Using the spin of an open shell in a 2-RDM bound: 7 electrons in 6 orbitals of the radical [CH]=CSC#N with its C1–C2 bond stretched to 2.60 Å

The radical C₃H₂NS (SMILES [CH]=CSC#N, with its heavy atoms numbered from the left), with its C1–C2 bond stretched from 1.26 to 2.60 Å. It lies in the xy plane. Bond lengths in Å: C1–H6 1.06. We keep 7 electrons in 6 atom-centred combinations of ROHF/6-31G orbitals of the doublet, and freeze the other 36. They are 1 = sp(C1→H6), 2 = s(H6), 3 = sp(C2), 4 = pz(C1), 5 = sp(C1), 6 = p(C1).

H = Σ h_pq E_pq + ½ Σ (pq|rs)(E_pq E_rs − δ_qr E_ps), where E_pq = a_p†a_q + b_p†b_q, and a and b annihilate up and down electrons. Our bounds are for this finite model, defined by these rounded integrals, with h_pq = h_qp, (pq|rs) = (qp|rs) = (rs|pq) and all others zero. Repulsion integrals under 3 were replaced by their mean field. All energies are in millihartree.
h11 = −3129, h22 = −2241, h33 = −2326, h44 = −2703, h55 = −2926, h66 = −2838, h12 = −435, h13 = −16, h15 = −56, h16 = −35, h23 = −19, h25 = 56, h26 = 4, h35 = −50, h36 = −17, h56 = −61
(11|11) = 789, (11|22) = 496, (11|33) = 213, (11|44) = 571, (11|55) = 534, (11|66) = 617, (22|22) = 826, (22|33) = 164, (22|44) = 363, (22|55) = 328, (22|66) = 378, (33|33) = 673, (33|44) = 235, (33|55) = 276, (33|66) = 243, (44|44) = 534, (44|55) = 521, (44|66) = 512, (55|55) = 697, (55|66) = 557, (66|66) = 613
(12|12) = 10, (14|14) = 94, (15|15) = 30, (16|16) = 105, (24|24) = 5, (25|25) = 18, (26|26) = 5, (45|45) = 52, (46|46) = 29, (56|56) = 55
(11|12) = 5, (11|13) = 13, (11|15) = −64, (11|16) = −7, (11|25) = −7, (11|35) = −11, (11|36) = −14, (11|56) = −5, (22|13) = 8, (22|15) = −47, (22|16) = −7, (22|23) = −3, (22|25) = −67, (22|26) = −7, (22|35) = −4, (22|36) = −7, (22|56) = −5, (33|13) = −6, (33|15) = 4, (33|16) = 17, (33|23) = −4, (33|25) = 18, (33|26) = 6, (33|56) = 27, (44|13) = 5, (44|15) = −5, (44|25) = 16, (44|26) = 3, (44|35) = −7, (44|36) = −7, (44|56) = 5, (55|12) = −4, (55|13) = 3, (55|15) = 7, (55|16) = −9, (55|25) = 52, (55|26) = 6, (55|35) = −9, (55|36) = −6, (55|56) = 7, (66|13) = 6, (66|15) = −8, (66|16) = 8, (66|25) = 18, (66|26) = 4, (66|35) = −8, (66|36) = −10, (66|56) = 10
(12|15) = −4, (12|25) = −4, (13|16) = −5, (14|24) = 7, (14|45) = 37, (14|46) = 4, (15|16) = −8, (15|25) = 9, (15|56) = −3, (16|26) = 6, (16|56) = 38, (24|45) = 5, (25|56) = 4, (26|56) = 5, (45|46) = 3

How cheaply can we narrow the window on the energy E of the lowest doublet, and how much comes from its spin alone? The variational 2-RDM (two-electron reduced density matrix) lower bound, or bootstrap, is a semidefinite program. Its unknowns are the one- and two-body moments (expectation values), and it minimizes ⟨H⟩ under conditions that the true state meets. The moments that it finds, the minimizer, need not be those of any state. They can be taken real, and averaged over spin rotations and the changes of orbitals' signs that leave H unchanged. For an open shell, averaging over rotations makes the program smaller but the bound weaker. We start with the sum rules ⟨N⟩ = 7, ⟨E_pq N⟩ = 7⟨E_pq⟩ and ⟨S²⟩ = ¾, and with ⟨O†O⟩ ≥ 0 for every O that removes two electrons (the P condition), adds two (Q) or moves one (G). Our plan from the start is to take the state with Sz = S in place of the average over rotations. In the first step we compare that with some cheap conditions, and then we set a target for the gap. At each later step we try further conditions, going on to larger ones, up to a limit, if none gains much. We shortlist them by their results, and from that list keep the cheapest that meets the target, or else the cheapest that gains at least three quarters as much as the best.

For orbital 1, say, α1 = a1†a1, β1 = b1†b1, α1′ = 1 − α1, n1 = E11, q1 = n1 − 1, S1 is its spin, and s1 projects on single occupation. A configuration lists the number of electrons in each orbital. The upper bound comes from a trial state, here the lowest doublet eigenvector, at −11782.768. Its main configurations, with their weights rounded down, are 112120 41.1%, 202120 23.8%, 212110 12.9%, 022120 9.5%, 122110 4.9%, 112102 1.4%. Numbers are computed in floating point unless they are called proved. Proved bounds are rounded outwards. Unproved energies and gains can be off by 1 in their last digit, as we round them so that they add up. Working uses the printed numbers, an expectation value given without working uses the unrounded moments, and a 0 may be a small number rounded.

Step 1. P, Q and G give −11794.052, which leaves a gap of 11.284. We show a few of the moments, rounded, in units of 10⁻⁴. We mostly pick ones that differ a lot from the trial state's, or that a test below depends on.
moment | meaning | trial state | minimizer
S1·S4 | spin correlation of sp(C1→H6) and pz(C1) | 235 | 691
S1·S6 | spin correlation of sp(C1→H6) and p(C1) | 3 | 90
S2·S4 | spin correlation of s(H6) and pz(C1) | −221 | −612
S4·S6 | spin correlation of pz(C1) and p(C1) | 16 | 218
E45² | a pair from sp(C1) to pz(C1) | 0 | −258
E61² | a pair from sp(C1→H6) to p(C1) | −990 | −1374
E45E14 | electrons from sp(C1) to pz(C1) and from pz(C1) to sp(C1→H6) | −1628 | −1935
Against the trial state, the minimizer changes the terms of H that move no electrons by −11.52. Among the others, it saves most on moving a pair from sp(C1→H6) to p(C1) (−4.03), then a pair from sp(C1) to pz(C1) (−1.34).

In this step we search separately for inequalities that involve the total spin, and reserve up to two numbered tests for them, even if other kinds of test promise more. To find the other numbered tests, we scan thousands of simple inequalities and equations at the minimizer, and pick a few that it breaks, favouring short ones with a large estimated gain.

(1) Let T = S3 + S6, the spin of sp(C2) and p(C1), and R = S − T. They must couple to spin ½, so T·S = ½(S² + T² − R²) is 0 if T² = 0, and otherwise has these ranges: T² = ¾, −¼ to ¾; T² = 2, −½ to 1. So T² − T·S ≥ 0.
⟨T·R⟩ = ⟨S1·S3 + S2·S3 + S3·S4 + S3·S5 + S1·S6 + S2·S6 + S4·S6 + S5·S6⟩ = −18 + (−21) + (−12) + (−17) + 90 + (−51) + 218 + (−32) = 157
With T·S = T² + T·R, ⟨T² − T·S⟩ = ⟨−T·R⟩ = −157, which is impossible. The trial state gives 67. Mixing in 157/224 ≈ 70% of the trial state would repair it, so alone it can close at most that much of the gap.

Erdahl's T1 condition is ⟨O†O + OO†⟩ ≥ 0 for any sum O of products of three annihilators. The three-body terms cancel.
(2) This tests the amplitude for moving an electron from sp(C1) to sp(C1→H6) with the T1 operators u = a1a2a4 and v = a2a4a5, writing (u,v) for ⟨u†v + vu†⟩.
(u,u) = ⟨α1α2α4 + α1′α2′α4′⟩ = ⟨1 − α1 − α2 − α4 + α1α2 + α1α4 + α2α4⟩ = 10000 − 6343 − 4543 − 4895 + 928 + 3367 + 2007 = 521
(v,v) = ⟨α2α4α5 + α2′α4′α5′⟩ = ⟨α5′ + α2α4 − α2α5′ − α4α5′⟩ = 1355 + 2007 − 1121 − 836 = 1405
(u,v) = ⟨−a1†a5 + a1†a5α2 + a1†a5α4⟩ = −1666 + 1750 + 857 = 941
For O = 5u − 3v, (O,O) = 25(521) + 9(1405) − 30(941) = −2560, which is impossible. The trial state gives 874.

T2 is like T1, but for products of a creator followed by two annihilators. Braces limit O to some orbitals. Three sets in braces give the orbitals for each of O's three factors. Doublet or quartet limits O to that spin. We can ask that a few orbitals have a positive reduced density matrix, with only the electron numbers and spins that the other orbitals can complete. Its higher moments are new unknowns, shared with any other condition on those orbitals.
A condition's cost is its number of Lagrange multipliers: one for an equation or inequality, and r(r + 1)/2 for each spin block with r rows, which makes 2034 for P, Q and G. Its least eigenvalue is that of its matrix at the current minimizer, in the moments' units, with a row for each distinct product of operators. Its gain is the rise in the bound when we add it and solve again. A density matrix has a row for each allowed state. Higher moments are chosen to make the least eigenvalue as large as possible, even where kept conditions share them.
Instead of averaging over rotations, we can take the member |ψ⟩ of the multiplet with Sz = S. Its up and down moments are then separate unknowns, the sum rules say that N↑ − 4, N↓ − 3 and S₊ = Σ a_p†b_p annihilate it, and each block has one change in Sz instead of one spin.
To search for good orbitals for a type of condition, we estimate the gains of many choices, solve with up to three of the most promising, and list the best. Other candidates may just take the orbitals of a numbered test. In all we solve with 12 conditions, and list 8.
condition | cost | least eigenvalue | gain
(1) alone | 1 | – | 0.071
T1 on {2}{4}{1,5} | 13 | −77 | 0.606
quartet T1 | 210 | −97 | 1.586
T2 on {1,2,5}†{4}{1,2,5,6} | 378 | −238 | 3.766
T1 on {2,6}{1,5,6}{2,3,4,6} | 606 | −186 | 2.743
density matrix of {1,2,4,5} | 846 | −5.9 | 6.930
T1 on {1,2,4,5,6} | 875 | −190 | 3.365
P, Q and G for Sz = S | 5772 | – | 7.318
Taking Sz = S gains most in this table, but we put a low cap on the others' cost. Adding all of T1 instead would gain 6.664 at a cost of 2695. As planned, we take Sz = S from now on, and the gap falls to 3.966. We set a target of 0.4.

Step 2.
moment | meaning | trial state | minimizer
α1 − β1 | spin density of sp(C1→H6) | 335 | 547
α2 − β2 | spin density of s(H6) | −275 | −425
S1·S2 | spin correlation of sp(C1→H6) and s(H6) | −3299 | −3424
S1·S4 | spin correlation of sp(C1→H6) and pz(C1) | 235 | 388
E61² | a pair from sp(C1→H6) to p(C1) | −990 | −1109

(3) X = α1 + α2 + β6 − 1 takes integer values, so X(X − 1) ≥ 0.
⟨½X(X − 1)⟩ = ⟨1 − α1 − α2 − β6 + α1α2 + α1β6 + α2β6⟩ = 10000 − 6653 − 4321 − 532 + 1001 + 258 + 238 = −9, which is impossible. The trial state gives 17.8. So alone it can close at most 9/26.8 ≈ 34% of the gap.

(4) In a doublet, the spins of sp(C1→H6) and s(H6) are correlated equally along every axis, since 3 S1z S2z − S1·S2 has spin 2, which can't couple ½ to ½.
⟨3 S1z S2z − S1·S2⟩ = ⟨½ α1α2 − ½ β1α2 − ½ α1β2 + a1†b2†b1a2 + ½ β1β2⟩ = ½(1001) − ½(2974) − ½(3503) + 2280 + ½(901) = −7.5, which is impossible.

T2′ extends T2 by letting each of its two squares add its own single annihilators, on any of the same orbitals, to O. Spin-resolved P, Q and G count only the part of O|ψ⟩ whose spin equals its Sz = M ≥ 0. With O′ = [S₊, O] and O″ = [S₊, O′], its squared norm is ⟨O†O⟩ − ⟨O′†O′⟩/(2M + 2) + ⟨O″†O″⟩/(2(2M + 2)(2M + 3)). The quadrupole sum rules say that all two-body operators of spin 2 have zero expectation in a doublet.
We solve with 16 conditions, and list 12.
condition | cost | least eigenvalue | gain
(3) alone | 1 | – | 0.025
(3) for every choice of orbitals | 60 | – | 0.025
quadrupole sum rules | 120 | – | 0.511
density matrices of all pairs | 390 | – | 0.046
density matrices of {1,2,4}, {1,2,5} and {1,2,6} | 654 | – | 2.611
spin-resolved Q | 786 | −34 | 0.447
spin-resolved P | 786 | −24 | 0.453
T2′ on {1,2,3,5}†{1,2}{1,2} | 832 | −35 | 1.303
T2 on {1,2,3,5}†{2}{1,2,5} | 884 | −37 | 1.279
T1 on {1,2,6}{1,2,6}{2,3,5,6} | 1178 | −36 | 1.457
T2 on {1,2,5} | 1422 | −44 | 1.311
spin-resolved G | 3294 | −53 | 1.274
We keep the density matrices of {1,2,4}, {1,2,5} and {1,2,6}, and the gap falls to 1.355.

Step 3.
moment | meaning | trial state | minimizer
q4 | excess electrons in pz(C1) | 0 | −116
s4 | pz(C1) singly occupied | 10000 | 9865
α4 − β4 | spin density of pz(C1) | 9973 | 9803
α6 − β6 | spin density of p(C1) | 27 | 198
E53 | an electron from sp(C2) to sp(C1) | 317 | 340

We solve with 14 conditions, and list 10.
condition | cost | least eigenvalue | gain
T2 on {1,2} | 116 | 25 | 0.000
quadrupole sum rules | 120 | – | 0.176
density matrices of {1,2,3}, {1,3,4} and {1,3,5} | 654 | – | 0.000
T1 on {5}{1,2,3,6}{1,2,3,5,6} | 744 | −11 | 0.191
spin-resolved P | 786 | −17 | 0.349
spin-resolved Q | 786 | −13 | 0.102
T1 on {1,2,6}{1,2,6}{2,3,5,6} | 1178 | −14 | 0.456
T2 on {1,2,5}†{4}{1,2,3,5} | 1488 | −9.5 | 0.139
T2′ on {1,2,5}†{1}{1,2,3,5} | 1572 | −4.6 | 0.046
spin-resolved G | 3294 | −25 | 0.524
We keep T1 on {1,2,6}{1,2,6}{2,3,5,6}, and the gap falls to 0.899.

Step 4.
moment | meaning | trial state | minimizer
q4 | excess electrons in pz(C1) | 0 | −74
s4 | pz(C1) singly occupied | 10000 | 9907
α4 − β4 | spin density of pz(C1) | 9973 | 9861
α6 − β6 | spin density of p(C1) | 27 | 131
E53 | an electron from sp(C2) to sp(C1) | 317 | 336
Against the trial state, the minimizer changes the terms of H that move no electrons by −0.59. Among the others, it saves most on moving an electron from sp(C2) to sp(C1) (−0.33), then an electron from sp(C1) to sp(C1→H6) (−0.28), then a pair from sp(C1→H6) to pz(C1) (−0.21).

(5) In a doublet, the spins of pz(C1) and p(C1) are correlated equally along every axis, since 3 S4z S6z − S4·S6 has spin 2, which can't couple ½ to ½.
⟨3 S4z S6z − S4·S6⟩ = ⟨½ α4α6 − ½ β4α6 − ½ α4β6 + a4†b6†b4a6 + ½ β4β6⟩ = ½(541) − ½(27) − ½(505) + (−12) + ½(10) = −2.5, which is impossible.

We solve with 11 conditions, and list 9.
condition | cost | least eigenvalue | gain
quadrupole sum rules | 120 | – | 0.203
spin-resolved Q | 786 | −14 | 0.156
spin-resolved P | 786 | −12 | 0.159
density matrices of {1,2,3}, {1,3,4}, {1,3,5} and {1,3,6} | 872 | – | 0.004
T2 on {1,2,3} | 1422 | 24 | 0.000
T2 on {1,2,3,4,5,6}†{2}{1,4} | 1488 | −1.8 | 0.006
T2′ on {1,2,5}†{2}{1,2,3,5} | 1572 | −1.1 | 0.006
T1 on {4,6}{2,5,6}{1,2,4,5} | 1572 | −6.0 | 0.029
spin-resolved G | 3294 | −16 | 0.244
The last addition has raised the gain of spin-resolved Q from 0.102 to 0.156. We keep the quadrupole sum rules, and the gap falls to 0.696.

Step 5.
moment | meaning | trial state | minimizer
q4 | excess electrons in pz(C1) | 0 | −55
s4 | pz(C1) singly occupied | 10000 | 9927
α4 − β4 | spin density of pz(C1) | 9973 | 9888
α6 − β6 | spin density of p(C1) | 27 | 109
E53 | an electron from sp(C2) to sp(C1) | 317 | 337

We solve with 16 conditions, and list 12.
condition | cost | least eigenvalue | gain
T2 on {1,2} | 116 | 25 | 0.000
density matrix of {1,2,3} | 218 | – | 0.000
spin-resolved Q | 786 | −9.0 | 0.102
spin-resolved P | 786 | −8.2 | 0.093
density matrices of {1,2,3}, {1,3,4}, {1,3,5} and {1,3,6} | 872 | – | 0.001
T1 on {1,4,6}{1,4,6}{3,4,5,6} | 1178 | −1.3 | 0.001
T2′ on {1,2,3,5,6}†{1,2}{1,2} | 1290 | −1.6 | 0.012
T2 on {1,3,5}†{1,2,5}{1,2,5} | 1422 | −2.3 | 0.014
T1 on {1,2,4,5,6} | 2660 | −4.4 | 0.036
T1 on {1,2,3,5,6} | 2660 | −8.4 | 0.255
spin-resolved G | 3294 | −6.9 | 0.149
T2′ on {1,2,5}†{1,2}{1,2,3,5} | 3780 | −3.2 | 0.102
We keep T1 on {1,2,3,5,6}, and the gap falls to 0.441.

Step 6.
moment | meaning | trial state | minimizer
q4 | excess electrons in pz(C1) | 0 | −61
s4 | pz(C1) singly occupied | 10000 | 9907
α4 − β4 | spin density of pz(C1) | 9973 | 9869
α6 − β6 | spin density of p(C1) | 27 | 119
E53 | an electron from sp(C2) to sp(C1) | 317 | 336

We solve with 8 conditions, and list 7.
condition | cost | least eigenvalue | gain
T2 on {1,2} | 116 | 25 | 0.000
density matrices of all pairs | 390 | – | 0.000
spin-resolved Q | 786 | −5.9 | 0.060
spin-resolved P | 786 | −6.1 | 0.045
density matrices of {1,2,3}, {1,3,4}, {1,3,5} and {1,3,6} | 872 | – | 0.000
T1 on {1,2,4,5,6} | 2660 | −3.8 | 0.018
spin-resolved G | 3294 | −4.2 | 0.080
We keep spin-resolved Q, and the gap falls to 0.381.

That meets the target. All three spin-resolved conditions and the quadrupole sum rules, in place of our additions, would leave 2.569. Leaving out each addition in turn would lose 0.778, 0.000, 0.146, 0.213 and 0.060. So T1 on {1,2,6}{1,2,6}{2,3,5,6}, the costliest that the target can spare, could now be dropped, which would save 1178 and leave a gap of 0.381. For comparison, P, Q and G for Sz = S would leave 1.023 with all of T1 at a cost of 8610, or 0.007 with all of T2′ at a cost of 109632.

For the conditions that we kept, the Lagrange multipliers write H as a constant plus terms with nonnegative expectation values (a sum-of-squares certificate, too long to print). Rounding them and the trial state, checking in exact arithmetic and rounding the result outwards proves −11783.150 ≤ E ≤ −11782.768.
Evaluating the certificate in the trial state shows where the remaining gap is, rounded so as to add up: 0.010 in P, 0.006 in Q, 0.110 in G, 0.138 in the density matrices of {1,2,4}, {1,2,5} and {1,2,6}, 0.050 in T1 on {1,2,3,5,6} and 0.067 in spin-resolved Q. The other conditions have under 0.001 each.